What the relaxed density matrices get wrong

Example 1: selenoformaldehyde with its C–H4 bond stretched to 2.05 Å, in 6-31G

Selenoformaldehyde (CH₂Se, SMILES C=[Se]), with its C–H4 bond stretched from 1.08 to 2.05 Å. Its nuclei are fixed at these points, in Å:
C −0.043 1.367 0
Se −0.013 −0.371 0
H3 −0.97 1.924 0
H4 1.677 2.483 0
We keep 12 electrons in 25 localized RHF/6-31G orbitals, and freeze 30 core electrons. Filled in Hartree–Fock: 1 = σ(C–Se), 2 = πz(C–Se), 3 = σ(C–H3), 4 = σ(C–H4), 5 = s(Se), 6 = p(Se). Empty: 7 = σ*(C–Se), 8 = πz*(C–Se), 9 = σ*(C–H3), 10 = σ*(C–H4). Outer (empty, and beyond the valence shells): 11–14 = s, px, py, pz on C; 15–23 = s, px, py, pz, dxy, dyz, dz², dxz, dx²−y² on Se; 24 = s on H3; 25 = s on H4.

H is the Hamiltonian in these orbitals, defined by its integrals rounded to doubles, and E₀ is its lowest singlet energy, in this finite basis and not the continuum. Energies are in millihartree, measured from the Hartree–Fock energy, rounded to −2438.28500 hartree. Hartree–Fock means the solution that our iterations reach, which need not be the lowest. Bounds are proved, rounding errors included, and other numbers are only computed. The bounds are rounded outwards, and the windows between them come from the printed numbers. A solve can stop short of its optimum, usually by under 0.1 millihartree, so two solves of the same program can differ slightly.

A lower bound L comes from a semidefinite program that writes H − L as a sum of squares, plus terms that vanish at this electron number and spin. The P, Q and G conditions supply the squares O†O in which O is a sum of terms a_p a_q (P), of terms a†_p a†_q (Q), or of terms a†_p a_q and a constant (G). The T2′ condition supplies (C + u)†(C + u) + (C + v)(C + v)†, whose three-body parts cancel. Here C is a sum of cubic terms a†_p a_q a_r, and u and v are sums of single annihilators. The T1 condition supplies C†C + CC† with C a sum of terms a_p a_q a_r. For a singlet, T1 and T2′ each split by the spin of C, into a doublet and a quartet part. The quartet part of T2′ has no u or v, so it is plain T2. The dual program minimizes the energy over one- and two-electron density matrices that give the vanishing terms a zero mean and no allowed square a negative one. No real state need have these relaxed density matrices. A square's mean is a quadratic form in its coefficients, so each condition says that this form's matrix has no negative eigenvalue. To write it, we normal-order the terms with respect to Hartree–Fock, and count distinct products of spin-orbital operators as orthonormal.

An upper bound comes from a trial state, for which we try two or more choices of orbitals and starting point, suggested by a rough solve with the whole T2′ doublet, and keep the most promising. Apart from the bound, we compute the state's second-order perturbation correction, from a random sample of its terms if there are too many to sum. After the rough solve, each solve starts near the trial state's density matrices or from an earlier solution, so a relaxed value that hardly affects the lower bound can stay too close to the trial state's.

A selected-CI trial state of about 1.8 million determinants in localized orbitals gives E₀ ≤ −224.1, and second-order perturbation theory would lower its energy by 0.34. In the tables of lower bounds, each row adds its own conditions to P, Q and G. T2′ there means its doublet part. Some rows restrict the index triples pqr of C, but not u and v. Occupied means filled in Hartree–Fock, and outer orbitals are the empty ones beyond the valence shells. Before the bound comes the lowest eigenvalue of the added matrix at the relaxed density matrices of P, Q and G, in thousandths. A negative eigenvalue is a violation, and any above −0.05 is shown as 0.
conditions | T2′ triples | lowest eigenvalue | E₀ ≥ | window
(a) P, Q and G alone | 0 | – | −279.9 | 55.8
(b) T2 quartet | – | −17.7 | −261.2 | 37.1
(c) T2′ with p occupied | 3750 | −39.5 | −255.5 | 31.4
(d) T2′ with at least one index occupied | 8766 | −45.9 | −231.1 | 7.0
(e) T2′ in full | 15625 | −48.8 | −227.1 | 3.0

To see how each relaxation gets below the truth, we compare its density matrices with the trial state's, which are themselves only approximate. Write H as its Hartree–Fock energy plus the Fock operator and the repulsion, both normal-ordered with respect to Hartree–Fock. The class (pq|rs) holds the repulsion's terms that move one electron from q to p and another from s to r, and their adjoints, where f is a filled spin orbital and e an empty one. These are their means.
part of H | trial state | (a) | (b) | (c) | (d) | (e)
Fock operator | 314.9 | 413.3 | 402.7 | 398.0 | 345.2 | 328.9
(fe|fe), double excitations | −406.2 | −507.4 | −470.1 | −453.1 | −417.2 | −410.7
(fe|ef), exchange between a hole and a particle | 119.0 | 158.5 | 143.5 | 143.6 | 125.8 | 120.8
(ff|ee), attraction between a hole and a particle | −471.4 | −853.9 | −755.0 | −668.7 | −535.3 | −489.6
(ff|ff), scattering of two holes | 124.2 | 282.7 | 232.0 | 190.4 | 144.9 | 128.1
(ee|ee), scattering of two particles | 136.7 | 292.3 | 246.8 | 209.3 | 155.5 | 140.8
(ff|fe), a hole making a particle–hole pair | −4.6 | −17.5 | −11.2 | −9.6 | −8.0 | −6.6
(ee|fe), a particle making a particle–hole pair | −36.7 | −47.9 | −49.8 | −65.6 | −42.1 | −38.7
total, before rounding | −224.2 | −279.8 | −261.1 | −255.5 | −231.0 | −227.1

The Fock operator charges for moving electrons. These are the changes in occupation from Hartree–Fock, in thousandths, for some of the orbitals.
orbital | trial state | (a) | (b) | (c) | (d) | (e)
1 σ(C–Se) | −37 | −46 | −46 | −49 | −40 | −39
2 πz(C–Se) | −132 | −149 | −154 | −158 | −142 | −138
3 σ(C–H3) | −31 | −46 | −44 | −45 | −34 | −33
4 σ(C–H4) | −230 | −254 | −262 | −263 | −244 | −235
5 s(Se) | −20 | −29 | −28 | −29 | −22 | −21
6 p(Se) | −55 | −129 | −109 | −100 | −74 | −62
7 σ*(C–Se) | 45 | 60 | 60 | 54 | 50 | 47
8 πz*(C–Se) | 129 | 190 | 189 | 192 | 148 | 137
9 σ*(C–H3) | 25 | 39 | 35 | 32 | 28 | 27
10 σ*(C–H4) | 255 | 274 | 280 | 293 | 272 | 263
11 outer s(C) | 4.0 | 6.1 | 5.6 | 5.2 | 4.5 | 4.2
12 outer px(C) | 6.2 | 8.7 | 8.0 | 7.6 | 6.8 | 6.5
15 outer s(Se) | 8 | 16 | 14 | 12 | 9 | 9
16 outer px(Se) | 9 | 15 | 14 | 13 | 10 | 10
19 outer dxy(Se) | 0.4 | 0.5 | 0.5 | 0.5 | 0.4 | 0.4
24 outer s(H3) | 2.9 | 4.6 | 4.7 | 3.9 | 3.2 | 3.1

Next we sort the amplitudes ⟨a†_a↑ a†_b↓ a_j↓ a_i↑⟩ of the double excitations by their size in the trial state. The entries are the sums of their squares, in thousandths.
size (leaving out those under 0.0003) | number | trial state | (a) | (b) | (c) | (d) | (e)
over 0.03 | 16 | 150 | 177 | 165 | 162 | 153 | 151
0.01 to 0.03 | 94 | 24.9 | 49.5 | 40.2 | 34.9 | 27.1 | 25.9
0.003 to 0.01 | 465 | 14.5 | 52.4 | 32.1 | 26.2 | 16.5 | 15.5
0.001 to 0.003 | 986 | 3.32 | 16.2 | 9.92 | 7.86 | 3.85 | 3.59
0.0003 to 0.001 | 1536 | 0.55 | 4.7 | 2.6 | 1.9 | 0.67 | 0.61

Last, in each class, some of the single means that P, Q and G get most wrong. Each is of a†_p↑ a†_r↓ a_s↓ a_q↑, normal-ordered and in thousandths, and comes after its coefficient (pq|rs) in H.

Double excitations:
p,q,r,s | (pq|rs) | trial state | (a) | (b) | (c) | (d) | (e)
1,9,1,10: σ(C–Se), σ*(C–H3), σ(C–Se), σ*(C–H4) | −14 | 6.1 | 27.5 | 14.0 | 11.0 | 6.9 | 6.6
2,15,2,15: πz(C–Se), outer s(Se), πz(C–Se), outer s(Se) | 17 | −11.7 | −34.7 | −23.1 | −24.2 | −12.9 | −12.1
2,8,6,10: πz(C–Se), πz*(C–Se), p(Se), σ*(C–H4) | 39 | −38.7 | −69.0 | −51.9 | −50.1 | −41.6 | −39.6
3,9,3,9: σ(C–H3), σ*(C–H3), σ(C–H3), σ*(C–H3) | 154 | −77.0 | −99.6 | −86.4 | −85.4 | −79.0 | −77.5
3,8,4,8: σ(C–H3), πz*(C–Se), σ(C–H4), πz*(C–Se) | 12 | −9.8 | −32.4 | −21.3 | −11.7 | −11.2 | −10.6
6,7,6,7: p(Se), σ*(C–Se), p(Se), σ*(C–Se) | 20 | −19.7 | −43.0 | −35.4 | −38.3 | −22.9 | −21.0
6,10,6,10: p(Se), σ*(C–H4), p(Se), σ*(C–H4) | 30 | −45.0 | −69.8 | −61.7 | −66.3 | −48.8 | −46.7

Exchange between a hole and a particle:
p,q,r,s | (pq|rs) | trial state | (a) | (b) | (c) | (d) | (e)
4,8,8,6: σ(C–H4), πz*(C–Se), πz*(C–Se), p(Se) | 2 | −2.0 | −12.4 | −6.2 | −4.4 | −3.4 | −2.5
6,8,8,6: p(Se), πz*(C–Se), πz*(C–Se), p(Se) | 9 | −0.7 | 6.3 | 5.4 | 0.3 | 0.9 | 0.0
6,10,10,6: p(Se), σ*(C–H4), σ*(C–H4), p(Se) | 30 | 6.3 | 12.3 | 11.2 | 10.2 | 9.0 | 7.8

Attraction between a hole and a particle:
p,q,r,s | (pq|rs) | trial state | (a) | (b) | (c) | (d) | (e)
2,2,8,8: πz(C–Se), πz(C–Se), πz*(C–Se), πz*(C–Se) | 375 | −44.1 | −57.4 | −59.5 | −63.0 | −48.6 | −46.3
4,4,8,8: σ(C–H4), σ(C–H4), πz*(C–Se), πz*(C–Se) | 324 | −9.9 | −27.3 | −24.1 | −13.0 | −12.7 | −9.6
6,6,10,10: p(Se), p(Se), σ*(C–H4), σ*(C–H4) | 231 | −13.6 | −28.4 | −23.6 | −20.0 | −15.8 | −14.3

Scattering of two holes:
p,q,r,s | (pq|rs) | trial state | (a) | (b) | (c) | (d) | (e)
4,4,4,4: σ(C–H4), σ(C–H4), σ(C–H4), σ(C–H4) | 457 | 93.2 | 103.8 | 98.2 | 99.6 | 94.6 | 92.4
4,4,6,6: σ(C–H4), σ(C–H4), p(Se), p(Se) | 217 | 11.5 | 30.8 | 25.2 | 22.3 | 15.9 | 12.9

Scattering of two particles:
p,q,r,s | (pq|rs) | trial state | (a) | (b) | (c) | (d) | (e)
7,7,8,8: σ*(C–Se), σ*(C–Se), πz*(C–Se), πz*(C–Se) | 401 | 6.3 | 14.9 | 12.9 | 8.4 | 6.9 | 6.6
8,8,8,8: πz*(C–Se), πz*(C–Se), πz*(C–Se), πz*(C–Se) | 441 | 42.5 | 62.3 | 59.9 | 64.7 | 47.2 | 43.5
8,8,10,10: πz*(C–Se), πz*(C–Se), σ*(C–H4), σ*(C–H4) | 338 | 14.5 | 32.6 | 30.0 | 18.7 | 19.3 | 15.4
10,10,10,10: σ*(C–H4), σ*(C–H4), σ*(C–H4), σ*(C–H4) | 478 | 107.6 | 117.4 | 111.3 | 115.7 | 107.7 | 107.4

A hole making a particle–hole pair:
p,q,r,s | (pq|rs) | trial state | (a) | (b) | (c) | (d) | (e)
2,8,6,4: πz(C–Se), πz*(C–Se), p(Se), σ(C–H4) | 11 | −5.8 | −15.5 | −11.3 | −9.4 | −7.7 | −6.6
2,8,6,6: πz(C–Se), πz*(C–Se), p(Se), p(Se) | −52 | 3.6 | 15.1 | 11.4 | 9.4 | 6.4 | 4.8

A particle making a particle–hole pair:
p,q,r,s | (pq|rs) | trial state | (a) | (b) | (c) | (d) | (e)
2,8,10,10: πz(C–Se), πz*(C–Se), σ*(C–H4), σ*(C–H4) | 88 | 0.0 | −6.0 | −2.7 | −5.3 | −1.9 | −0.6
3,8,10,8: σ(C–H3), πz*(C–Se), σ*(C–H4), πz*(C–Se) | 9 | −1.6 | −7.7 | −5.8 | −11.8 | −6.0 | −1.9
4,8,8,10: σ(C–H4), πz*(C–Se), πz*(C–Se), σ*(C–H4) | 14 | −4.3 | −9.2 | −10.4 | −11.5 | −5.9 | −5.5

With P, Q and G alone, 16 of the 24 errors here that have a nonzero coefficient lower the energy. Over whole classes, that relaxation's errors are 98.4 in the Fock operator, −101.2 in the double excitations, 39.5 in the exchange, −382.5 + 158.5 + 155.6 = −68.4 in the attraction and scattering together, and −12.9 − 11.2 = −24.1 in the last two classes.

Example 2: chlorocarbene with its C–Cl bond stretched to 2.35 Å, in 6-31G

The definitions and methods carry over from above, with every symbol now referring to this example.

Chlorocarbene (CHCl, SMILES [CH]Cl), with its C–Cl bond stretched from 1.64 to 2.35 Å. Its nuclei are fixed at these points, in Å:
C 0.237 1.633 0
Cl −0.038 −0.7 0
H −0.768 2.106 0
We keep 12 electrons in 18 localized RHF/6-31G orbitals, and freeze 12 core electrons. Filled in Hartree–Fock: 1 = sp(C), 2 = σ(C–Cl), 3 = σ(C–H), 4 = s(Cl), 5 = pz(Cl), 6 = p(Cl). Empty: 7 = pz(C), 8 = σ*(C–Cl), 9 = σ*(C–H). Outer (empty, and beyond the valence shells): 10–13 = s, px, py, pz on C; 14–17 = s, px, py, pz on Cl; 18 = s on H.

Energies are in millihartree, measured from the Hartree–Fock energy, rounded to −497.70231 hartree.

A selected-CI trial state of about 2 million determinants in localized orbitals gives E₀ ≤ −157.3, and second-order perturbation theory would lower its energy by 0.02.
conditions | T2′ triples | lowest eigenvalue | E₀ ≥ | window
(a) P, Q and G alone | 0 | – | −197.6 | 40.3
(b) T2 quartet | – | −14.7 | −182.0 | 24.7
(c) T2′ with at least one index occupied | 4104 | −37.0 | −162.4 | 5.1
(d) T2′ in full | 5832 | −39.8 | −159.6 | 2.3

part of H | trial state | (a) | (b) | (c) | (d)
Fock operator | 241.4 | 357.4 | 331.2 | 279.0 | 259.4
(fe|fe), double excitations | −288.3 | −350.9 | −325.2 | −292.4 | −289.7
(fe|ef), exchange between a hole and a particle | 73.2 | 98.6 | 89.5 | 79.3 | 75.4
(ff|ee), attraction between a hole and a particle | −315.4 | −661.3 | −567.0 | −383.6 | −340.4
(ff|ff), scattering of two holes | 88.2 | 214.0 | 172.6 | 107.5 | 93.7
(ee|ee), scattering of two particles | 91.9 | 220.2 | 186.9 | 111.9 | 97.6
(ff|fe), a hole making a particle–hole pair | −18.7 | −26.9 | −20.7 | −24.9 | −21.9
(ee|fe), a particle making a particle–hole pair | −29.7 | −48.8 | −49.3 | −39.1 | −33.7
total, before rounding | −157.4 | −197.7 | −182.0 | −162.2 | −159.7
A total can fall slightly below its proved lower bound, as the relaxed density matrices aren't fully converged.

These are the changes in occupation from Hartree–Fock, in thousandths, for some of the orbitals.
orbital | trial state | (a) | (b) | (c) | (d)
1 sp(C) | −92 | −155 | −136 | −114 | −100
2 σ(C–Cl) | −128 | −144 | −139 | −137 | −133
3 σ(C–H) | −32 | −50 | −45 | −36 | −34
4 s(Cl) | −13 | −18 | −17 | −14 | −14
5 pz(Cl) | −63 | −110 | −105 | −88 | −76
6 p(Cl) | −13 | −41 | −42 | −20 | −17
7 pz(C) | 108 | 215 | 188 | 149 | 128
8 σ*(C–Cl) | 145 | 170 | 177 | 160 | 151
9 σ*(C–H) | 29 | 42 | 37 | 32 | 30
10 outer s(C) | 7.7 | 9.9 | 9.7 | 8.2 | 7.9
11 outer px(C) | 8 | 10 | 10 | 8 | 8
14 outer s(Cl) | 8 | 15 | 13 | 9 | 9
15 outer px(Cl) | 12 | 16 | 15 | 13 | 12
18 outer s(H) | 3.0 | 4.8 | 5.0 | 3.4 | 3.1

Next we sort the amplitudes ⟨a†_a↑ a†_b↓ a_j↓ a_i↑⟩ of the double excitations by their size in the trial state.
size (leaving out those under 0.0003) | number | trial state | (a) | (b) | (c) | (d)
over 0.03 | 10 | 80.0 | 102 | 92.7 | 81.1 | 79.5
0.01 to 0.03 | 82 | 25.7 | 47.7 | 37.7 | 27.5 | 26.5
0.003 to 0.01 | 212 | 7.25 | 20.2 | 13.1 | 7.78 | 7.53
0.001 to 0.003 | 520 | 1.79 | 9.76 | 5.75 | 2.14 | 1.96
0.0003 to 0.001 | 735 | 0.28 | 3.0 | 1.5 | 0.35 | 0.32

Last, in each class, some of the single means that P, Q and G get most wrong.

Double excitations:
p,q,r,s | (pq|rs) | trial state | (a) | (b) | (c) | (d)
1,8,1,8: sp(C), σ*(C–Cl), sp(C), σ*(C–Cl) | 66 | −70.2 | −102.1 | −92.3 | −76.0 | −71.7
2,9,3,8: σ(C–Cl), σ*(C–H), σ(C–H), σ*(C–Cl) | 11 | −14.1 | −36.0 | −27.4 | −15.2 | −14.8
2,8,5,7: σ(C–Cl), σ*(C–Cl), pz(Cl), pz(C) | 33 | −63.5 | −86.5 | −79.1 | −67.5 | −64.8
3,9,3,9: σ(C–H), σ*(C–H), σ(C–H), σ*(C–H) | 161 | −87.8 | −110.5 | −96.2 | −89.7 | −88.4
3,7,5,9: σ(C–H), pz(C), pz(Cl), σ*(C–H) | 3 | −5.8 | −23.6 | −17.2 | −7.2 | −6.5
4,17,4,17: s(Cl), outer pz(Cl), s(Cl), outer pz(Cl) | 32 | −11.1 | −27.4 | −20.5 | −11.7 | −11.6
5,7,5,7: pz(Cl), pz(C), pz(Cl), pz(C) | 13 | −26.3 | −42.6 | −39.0 | −33.1 | −31.1
5,14,5,14: pz(Cl), outer s(Cl), pz(Cl), outer s(Cl) | 26 | −15.6 | −36.3 | −26.2 | −16.5 | −16.1
6,14,6,14: p(Cl), outer s(Cl), p(Cl), outer s(Cl) | 27 | −16.9 | −37.1 | −26.8 | −18.1 | −17.7

Exchange between a hole and a particle:
p,q,r,s | (pq|rs) | trial state | (a) | (b) | (c) | (d)
5,7,7,5: pz(Cl), pz(C), pz(C), pz(Cl) | 13 | 23.5 | 43.2 | 37.9 | 33.3 | 29.2
6,7,7,6: p(Cl), pz(C), pz(C), p(Cl) | 1 | −0.1 | 6.7 | 7.4 | 1.2 | 1.2

Attraction between a hole and a particle:
p,q,r,s | (pq|rs) | trial state | (a) | (b) | (c) | (d)
1,1,7,7: sp(C), sp(C), pz(C), pz(C) | 559 | −28.0 | −55.7 | −48.3 | −35.6 | −31.2
1,1,8,8: sp(C), sp(C), σ*(C–Cl), σ*(C–Cl) | 475 | −11.8 | −33.5 | −28.7 | −16.2 | −13.1
3,3,8,8: σ(C–H), σ(C–H), σ*(C–Cl), σ*(C–Cl) | 425 | −2.6 | −11.9 | −9.9 | −3.4 | −2.7
5,5,9,9: pz(Cl), pz(Cl), σ*(C–H), σ*(C–H) | 193 | −0.7 | −8.7 | −3.5 | −1.3 | −0.9

Scattering of two holes:
p,q,r,s | (pq|rs) | trial state | (a) | (b) | (c) | (d)
1,1,1,1: sp(C), sp(C), sp(C), sp(C) | 669 | 36.2 | 55.6 | 49.2 | 40.2 | 37.1
1,1,5,5: sp(C), sp(C), pz(Cl), pz(Cl) | 212 | 1.8 | 21.8 | 14.5 | 6.5 | 3.8

Scattering of two particles:
p,q,r,s | (pq|rs) | trial state | (a) | (b) | (c) | (d)
7,7,7,7: pz(C), pz(C), pz(C), pz(C) | 599 | 29.0 | 41.8 | 41.8 | 33.5 | 29.4
7,7,8,8: pz(C), pz(C), σ*(C–Cl), σ*(C–Cl) | 466 | 8.9 | 23.8 | 22.6 | 12.8 | 9.8

A hole making a particle–hole pair:
p,q,r,s | (pq|rs) | trial state | (a) | (b) | (c) | (d)
1,5,1,7: sp(C), pz(Cl), sp(C), pz(C) | 11 | 14.1 | 21.3 | 20.5 | 15.9 | 14.7
1,2,2,8: sp(C), σ(C–Cl), σ(C–Cl), σ*(C–Cl) | 5 | −2.6 | 4.5 | 0.0 | −1.7 | −2.6
1,2,5,7: sp(C), σ(C–Cl), pz(Cl), pz(C) | 1 | −1.5 | 7.8 | 1.1 | −1.5 | −2.1
2,8,5,5: σ(C–Cl), σ*(C–Cl), pz(Cl), pz(Cl) | −107 | 9.8 | 15.7 | 15.6 | 14.2 | 12.2

A particle making a particle–hole pair:
p,q,r,s | (pq|rs) | trial state | (a) | (b) | (c) | (d)
1,7,7,9: sp(C), pz(C), pz(C), σ*(C–H) | 23 | −0.5 | −8.5 | −2.6 | −0.7 | −0.6
1,7,8,7: sp(C), pz(C), σ*(C–Cl), pz(C) | 10 | −3.5 | −12.9 | −6.5 | −8.7 | −6.3
2,8,7,7: σ(C–Cl), σ*(C–Cl), pz(C), pz(C) | 133 | −8.6 | −18.2 | −19.2 | −15.1 | −11.7
3,7,7,9: σ(C–H), pz(C), pz(C), σ*(C–H) | 29 | −1.1 | −10.1 | −6.7 | −2.9 | −1.9

With P, Q and G alone, 18 of the 27 errors here that have a nonzero coefficient lower the energy. Over whole classes, that relaxation's errors are 116.0 in the Fock operator, −62.6 in the double excitations, 25.4 in the exchange, −345.9 + 125.8 + 128.3 = −91.8 in the attraction and scattering together, and −8.2 − 19.1 = −27.3 in the last two classes.